Exactly solvable pieces for the spin-1/2 Heisenberg model on the diamond-decorated Union Jack lattice, J = (1, 1, 1, 1, 1)

Spins 1/2 sit on the infinite Union Jack lattice with every bond replaced by a bonded pair of sites, each joined to both its ends. Its 2D cell has 14 sites (A, B, C1 to C4, D1 to D8), and C1(0,1) is C1 shifted by (0,1) cells. Each cell's 30 bonds form five symmetry classes:
class 1, J₁ = 1: A–C1, A–C1(0,1), A–C2, A–C2(1,0), A–C3, A–C3(1,0), A–C4, A–C4(0,1) (making a connected net)
class 2, J₂ = 1: C1–C4, C2–C3 (making dimers)
class 3, J₃ = 1: A–D1, A–D2, A–D3, A–D4, A–D5, A–D6(1,1), A–D7(1,1), A–D8 (making eight-arm stars)
class 4, J₄ = 1: B–D1(0,−1), B–D2(0,−1), B–D3(−1,0), B–D4(−1,0), B–D5, B–D6, B–D7, B–D8 (making eight-arm stars)
class 5, J₅ = 1: D1–D2, D3–D4, D5–D8, D6–D7 (making dimers)
H = Σ J Sᵢ·Sⱼ counts each bond once, with ħ = 1. Bound the ground-state energy per site, e.

Decimal bounds are rounded outwards (lower ones down, upper ones up). Gaps and percentages come from the printed numbers.

Let cₖ be the mean of ⟨S·S⟩ over class k. The classes have 4/7, 1/7, 4/7, 4/7 and 2/7 bonds per site, so e = (4/7)c₁ + (1/7)c₂ + (4/7)c₃ + (4/7)c₄ + (2/7)c₅. An operator inequality on a small piece, averaged over its symmetry copies, constrains c₁, c₂, c₃, c₄ and c₅ in any state. Minimizing e under such constraints gives a lower bound. A piece's sites are numbered as listed, and a sum of spins shares its letter with its quantum number.

Single bonds allow −3/4 ≤ c₁, c₂, c₃, c₄, c₅ ≤ 1/4, so e ≥ −45/28, with the optimum c = (−3/4, −3/4, −3/4, −3/4, −3/4).

Stars.
(a) On the three-arm star {C1, A, C4, A(0,−1)}, K = S₂+S₃+S₄ and T = S₁+K give S₁·K = (1/2)T(T+1) − (1/2)K(K+1) − 3/8, with minimum −5/4 at (K, T) = (3/2, 1) (next −3/4 at (1/2, 0), then 1/4 at (1/2, 1)). Its bonds 1–2, 1–4 (class 1) and 1–3 (class 2) give 2c₁ + c₂ ≥ −5/4, which the last optimum's −9/4 violates.
(b) The three-arm star {D1, A, D2, B(0,1)} has the levels of (a). Its bonds 1–2 (class 3), 1–4 (class 4) and 1–3 (class 5) give c₃ + c₄ + c₅ ≥ −5/4, which the last optimum's −9/4 violates.
(c) On the eight-arm star {B, D5, D6, D7, D8, D1(0,−1), D2(0,−1), D3(−1,0), D4(−1,0)}, K = S₂+…+S₉ and T = S₁+K give S₁·K = (1/2)T(T+1) − (1/2)K(K+1) − 3/8, with minimum −5/2 at (K, T) = (4, 7/2) (next −2 at (3, 5/2), then −3/2 at (2, 3/2)). Its eight bonds of class 4 give 8c₄ ≥ −5/2, which the last optimum's −6 violates.
(d) On the 16-arm star {A, C1, C2, C3, C4, D1, D2, D3, D4, D5, D8, C1(0,1), C2(1,0), C3(1,0), C4(0,1), D6(1,1), D7(1,1)}, K = S₂+…+S₁₇ and T = S₁+K give S₁·K = (1/2)T(T+1) − (1/2)K(K+1) − 3/8, with minimum −9/2 at (K, T) = (8, 15/2) (next −4 at (7, 13/2), then −7/2 at (6, 11/2)). Its eight class-1 and eight class-3 bonds give 8c₁ + 8c₃ ≥ −9/2, which the last optimum's −12 violates.
By (a), (b), (c) and (d), e = (1/7)(2c₁ + c₂) + (2/7)(c₃ + c₄ + c₅) + (1/28)(8c₄) + (1/28)(8c₁ + 8c₃) ≥ −5/28 − 5/14 − 5/56 − 9/56 = −11/14, now at c = (−1/4, −3/4, −5/16, −5/16, −5/8).

Simplices.
(e) On the triangle {D1, D2, B(0,1)}, T = S₁+S₂+S₃ gives S₁·S₂ + S₁·S₃ + S₂·S₃ = (1/2)T(T+1) − 9/8, with minimum −3/4 at T = 1/2 (next 3/4 at 3/2). Its bonds 1–3, 2–3 (class 4) and 1–2 (class 5) give 2c₄ + c₅ ≥ −3/4, which the last optimum's −5/4 violates.
(f) The triangle {A, C1, C4} has the levels of (e). Its bonds 1–2, 1–3 (class 1) and 2–3 (class 2) give 2c₁ + c₂ ≥ −3/4, which the last optimum's −5/4 violates.
The new optimum also rests on a piece of an earlier kind.
(g) The eight-arm star {A, D1, D2, D3, D4, D5, D8, D6(1,1), D7(1,1)} has the levels of (c). Its eight bonds of class 3 give 8c₃ ≥ −5/2, which the last optimum's −5/2 just meets.
By (g), (d), (e) and (f), e = (1/28)(8c₃) + (1/28)(8c₁ + 8c₃) + (2/7)(2c₄ + c₅) + (1/7)(2c₁ + c₂) ≥ −5/56 − 9/56 − 3/14 − 3/28 = −4/7, now at c = (−1/4, −1/4, −5/16, −5/16, −1/8).

Complete multipartite pieces gain nothing, as c = (−1/4, −1/4, −5/16, −5/16, −1/8) still satisfies both inequalities kept for these pieces: 2c₃ + 2c₄ ≥ −2, from equal weights on the square {A, B, D5, D8} (opposite corners first); and 4c₁ ≥ −2, from equal weights on the square {A, A(1,0), C2(1,0), C3(1,0)} (opposite corners first).

Pieces with weighted inner bonds.
(h) On the four-triangle windmill {B, D5, D8, D6, D7, D1(0,−1), D2(0,−1), D3(−1,0), D4(−1,0)}, K = S₂+S₃, L = S₄+S₅, M = S₆+S₇, N = S₈+S₉, P = K+L+M+N and T = S₁+P give 2S₁·P + S₈·S₉ + S₆·S₇ + S₄·S₅ + S₂·S₃ = T(T+1) − P(P+1) + (1/2)N(N+1) + (1/2)M(M+1) + (1/2)L(L+1) + (1/2)K(K+1) − 15/4, with minimum −4 at (K, L, M, N, P, T) = (0, 0, 0, 1, 1, 1/2), (0, 0, 1, 1, 2, 3/2), (0, 1, 1, 1, 3, 5/2) and (1, 1, 1, 1, 4, 7/2) (next −3), up to swapping like groups of sites. Its eight class-4 and four class-5 bonds, counted with their weights, give 16c₄ + 4c₅ ≥ −4, which the last optimum's −11/2 violates.
(i) The four-triangle windmill {A, C1, C4, C2, C3, C1(0,1), C4(0,1), C2(1,0), C3(1,0)} has the levels of (h). Its eight class-1 and four class-2 bonds, counted with their weights, give 16c₁ + 4c₂ ≥ −4, which the last optimum's −5 violates.
(j) The four-triangle windmill {A, D1, D2, D3, D4, D5, D8, D6(1,1), D7(1,1)} has the levels of (h). Its eight class-3 and four class-5 bonds, counted with their weights, give 16c₃ + 4c₅ ≥ −4, which the last optimum's −11/2 violates.
By (h), (i) and (j), e = (1/28)(16c₄ + 4c₅) + (1/28)(16c₁ + 4c₂) + (1/28)(16c₃ + 4c₅) ≥ −1/7 − 1/7 − 1/7 = −3/7, now at c = (−1/8, −1/2, −1/8, −1/8, −1/2).

Trial states give upper bounds.
Put C1, C2, C3, C4, D1, D2, D3, D4, D5, D6, D7 and D8 down and A and B up in every cell. Then 8 of 8, 0 of 2, 8 of 8, 8 of 8 and 0 of 4 bonds are antiparallel, so c = (−1/4, 1/4, −1/4, −1/4, 1/4) and e ≤ −9/28 < −0.3214.
On each antiparallel bond, with i up and j down, now apply exp(−2iθ SˣᵢSʸⱼ), and write s = sin θ, u = cos θ. These gates commute, and a partner of spin S shortens a site's mean spin by u^(2S). Summing 2S over a site's partners gives m = 16 (A), 8 (B) and 2 (C1, C2, C3, C4, D1, D2, D3, D4, D5, D6, D7, D8). With g = uᵐ⁻¹, a gated bond's ⟨S·S⟩ is multiplied by gᵢgⱼ + s(gᵢ + gⱼ), and any other's by u^(2S) for each partner that its ends don't share:
  c₁ = −(1/4)u¹⁶ − (1/4)su − (1/4)su¹⁵
  c₂ = 1/4
  c₃ = −(1/4)u¹⁶ − (1/4)su − (1/4)su¹⁵
  c₄ = −(1/4)u⁸ − (1/4)su − (1/4)su⁷
  c₅ = 1/4
At s = 0.14, c ≈ (−0.2782, 0.25, −0.2782, −0.2983, 0.25) and e ≤ −0.3812.
Or isolate the braced square {D5, D8, A, B} and the bonds {C1, C4}, {C2, C3}, {D1, D2}, {D3, D4} and {D6, D7}, repeated in every cell. Rotation-averaged ground states make all other bonds vanish. On {D5, D8, A, B}, K = S₃+S₄ and T = S₁+S₂+K give S₁·S₂ + S₁·K + S₂·K = (1/2)T(T+1) − (1/2)K(K+1) − 3/4, with minimum −7/4 at (K, T) = (1, 0). So e ≤ (−7/4 − 5 × 3/4)/14 = −11/28 < −0.3928.

Each row keeps the pieces above it, except in the last column. Gaps run from the exact fractions above to the −11/28 of the product of pieces, relative to its magnitude.
pieces added | inequalities kept for these pieces (the strongest for each left side) | e ≥ | gap | e ≥ from these and single bonds
single bonds | 10 | −1.6072 | 309% | −1.6072
stars | 10 | −0.7858 | 100% | −0.7858
simplices | 3 | −0.5715 | 45% | −0.7500
complete multipartite pieces | 2 | −0.5715 | 45% | −1.1786
pieces with weighted inner bonds | 28 | −0.4286 | 9.1% | −0.4286
The last column also rests on:
  2c₃ + c₅ ≥ −3/4, from equal weights on the triangle {A, D1, D2}
  for simplices, e = (1/7)(−c₂) + (2/7)(−c₅) + (2/7)(2c₄ + c₅) + (2/7)(2c₁ + c₂) + (2/7)(2c₃ + c₅) ≥ −1/28 − 1/14 − 3/14 − 3/14 − 3/14 = −3/4
  for complete multipartite pieces, e = (1/7)c₂ + (2/7)c₅ + (2/7)(2c₃ + 2c₄) + (1/7)(4c₁) ≥ −3/28 − 3/14 − 4/7 − 2/7 = −33/28
Of the inequalities kept in all rows together, 30 aren't printed above, as no bound in the table needs them.

So −0.4286 ≤ e ≤ −0.3928. With e ≤ −11/28, single bonds and the lettered inequalities force −0.313 ≤ c₁ ≤ 0.000; −0.313 ≤ c₃ ≤ −0.062; −0.313 ≤ c₄ ≤ 0.000.

Varying J₅ alone also uses:
  2c₃ + c₅ ≥ −3/4, as above
The bound is then a broken line:
J₅ | optimal c | e ≥
0 to 1 | (−1/8, −1/2, −5/16, −5/16, 1/4) | −1/2 + (1/14)J₅
1 to 2 | (−1/8, −1/2, −1/8, −1/8, −1/2) | −2/7 − (1/7)J₅